Temple's bound with a proved gap for a 12-site piece of the triangular lattice in the Hubbard model

The sites, with one orbital each, lie on a triangular grid:

 1   2   3   4
           5   6
     7   8   9  10
      11      12

The 18 nearest-neighbour bonds are 1–2–3–4–5–6, 7–8–9–10, 3–5, 4–6, 5–8, 5–9, 6–9, 6–10, 7–11, 8–11, 9–12 and 10–12. The Hamiltonian is H = −t Σ hᵢⱼ + U Σ nᵢ↑nᵢ↓, where hᵢⱼ = Σσ (c†ᵢσ cⱼσ + h.c.) hops along a bond. Here t = 1 and U = 6, so energies are in units of t.

With five electrons and total spin 1/2, this finite lattice model has 8,580 multiplets, with energies E₀ ≤ E₁ ≤ …. We bound E₀ from both sides, using only products of the Hamiltonian with vectors.

Bounds are rounded outwards: lower ones (including Temple's ρ) down, and upper ones (the mean energies) up. Differences and percentages come from the printed numbers.

Temple's inequality says that a state with mean energy m and variance σ² gives E₀ ≥ m − σ²/(ρ − m), provided that m < ρ ≤ E₁. It follows from ⟨(H − E₀)(H − ρ)⟩ ≥ 0. A Ritz value for E₁ is an upper bound, so it can't serve as ρ. But the repulsion is positive, so no level Eⱼ falls as U grows, and at U = 0 all are known. The one-electron levels are −3.6796, −1.9889, −1.8879, −1.0815, 0 (twice), 0.7504, 1, 1.3630, 1.5682, 1.7975 and 2.1588. Listing their occupations from the lowest up, the free doublets begin:

level | occupations | energy
E₀ | 221 | −13.2249
E₁ | 212 | −13.1239
E₂ | 2201 | −12.4185
E₃–E₄ | 2111 | −12.3175
E₅ | 2021 | −12.2165
E₆ | 2102 | −11.5111
E₇ | 122 | −11.4332
E₈ | 2012 | −11.4101
E₉–E₁₀ | 22001, 220001 | −11.3370
E₁₁–E₁₄ | 21101, 211001 | −11.2360
E₁₅–E₁₆ | 20201, 202001 | −11.1350
E₁₇–E₁₈ | 1211 | −10.6268

The free E₁ gives ρ = −13.124, but at U = 6 the best trial state has m = −11.432146, which is above it. So start from E₁₇ ≥ −10.627 and raise U in steps, with the start and the steps planned from the numerical low spectrum up to the final U. Eⱼ ≥ x means that at most j levels lie below x, so finding i of them in a window under x leaves at most j − i below the window, there and at all larger U. Residuals verify each value to 10⁻⁴ (0.4 s in all, without the planning).

U | known | eigenvalues found below that | conclusion
0.85 | E₁₇ ≥ −10.627 | −10.6502, −10.6691, −10.7285, −10.7322, −10.7846, −10.8310, −10.8999, −10.9327, −10.9638, −11.0176, −11.0921 | E₆ ≥ −11.093
2.5 | E₆ ≥ −11.093 | −11.1284 | E₅ ≥ −11.129
3.1 | E₅ ≥ −11.129 | −11.1402, −11.1889 | E₃ ≥ −11.189
5 | E₃ ≥ −11.189 | −11.2018 | E₂ ≥ −11.202
6 | E₂ ≥ −11.202 | −11.2175 | E₁ ≥ −11.218

So ρ = −11.218 is valid at U = 6, whereas such a chain from E₁₁ or E₁₅ is estimated to end near −11.52 or −11.69. The trial states are Lanczos vectors grown from the free ground doublet, which has Σ⟨nᵢ↑nᵢ↓⟩ = 0.0005 + 0.0079 + 0.0530 + 0.0478 + 0.0650 + 0.0444 + 2×0.0700 + 0.1153 + 0.0695 + 0.0244 + 0.0089 = 0.5767, and so m ≈ −13.2249 + 6×0.5767. The tridiagonal matrix begins with −9.76, −0.12, 6.64, −0.83, 0.32 on its diagonal and 3.76, 4.47, 6.52, 6.06 beside it. Lehmann's bound is Temple's for the vector of the same Krylov space that makes it highest. Widths are shares of the 1.67 that m gains in all.

Lanczos steps | m ≥ E₀ | σ² | ρ − m | Temple | width | Lehmann | width
0 | −9.764 | 14.1 | −1.454 | no bound | – | no bound | –
1 | −11.055 | 2.11 | −0.163 | no bound | – | no bound | –
2 | −11.184 | 0.332 | −0.034 | no bound | – | no bound | –
3 | −11.22662 | 0.197 | 0.00862 | −34.1 | 1370% | −30.7 | 1166%
4 | −11.2548 | 0.169 | 0.0368 | −15.9 | 278% | −13.77 | 151%
6 | −11.29764 | 0.169 | 0.07964 | −13.42 | 127% | −11.89 | 35%
8 | −11.335 | 0.109 | 0.117 | −12.27 | 56% | −11.58 | 15%
10 | −11.367 | 0.110 | 0.149 | −12.11 | 44% | −11.49 | 7.4%
12 | −11.395 | 0.0703 | 0.177 | −11.80 | 24% | −11.457 | 3.7%
15 | −11.419 | 0.0320 | 0.201 | −11.58 | 9.6% | −11.442 | 1.4%
20 | −11.4290 | 0.00615 | 0.2110 | −11.459 | 1.8% | −11.4330 | 0.24%
25 | −11.43178 | 0.00181 | 0.21378 | −11.4403 | 0.51% | −11.43219 | 0.025%
30 | −11.432137 | 0.000046 | 0.214137 | −11.43236 | 0.013% | −11.432158 | 0.0013%
40 | −11.432146 | 0.000000049 | 0.214146 | −11.432147 | 0.000060% | −11.432147 | 0.000060%

Taking E₀ ≈ −11.432146, after 15 steps the upper bound is off by 0.013 and Temple's by 0.15. The inequality allows the admixed states to sit at ρ, 0.214 above E₀, while their typical excitation energy σ²/(m − E₀) is 0.0320/0.013 ≈ 2.5. Temple's result is −11.432147 ≤ E₀ ≤ −11.432146. This doublet is nondegenerate, with the next at least 0.214146 higher.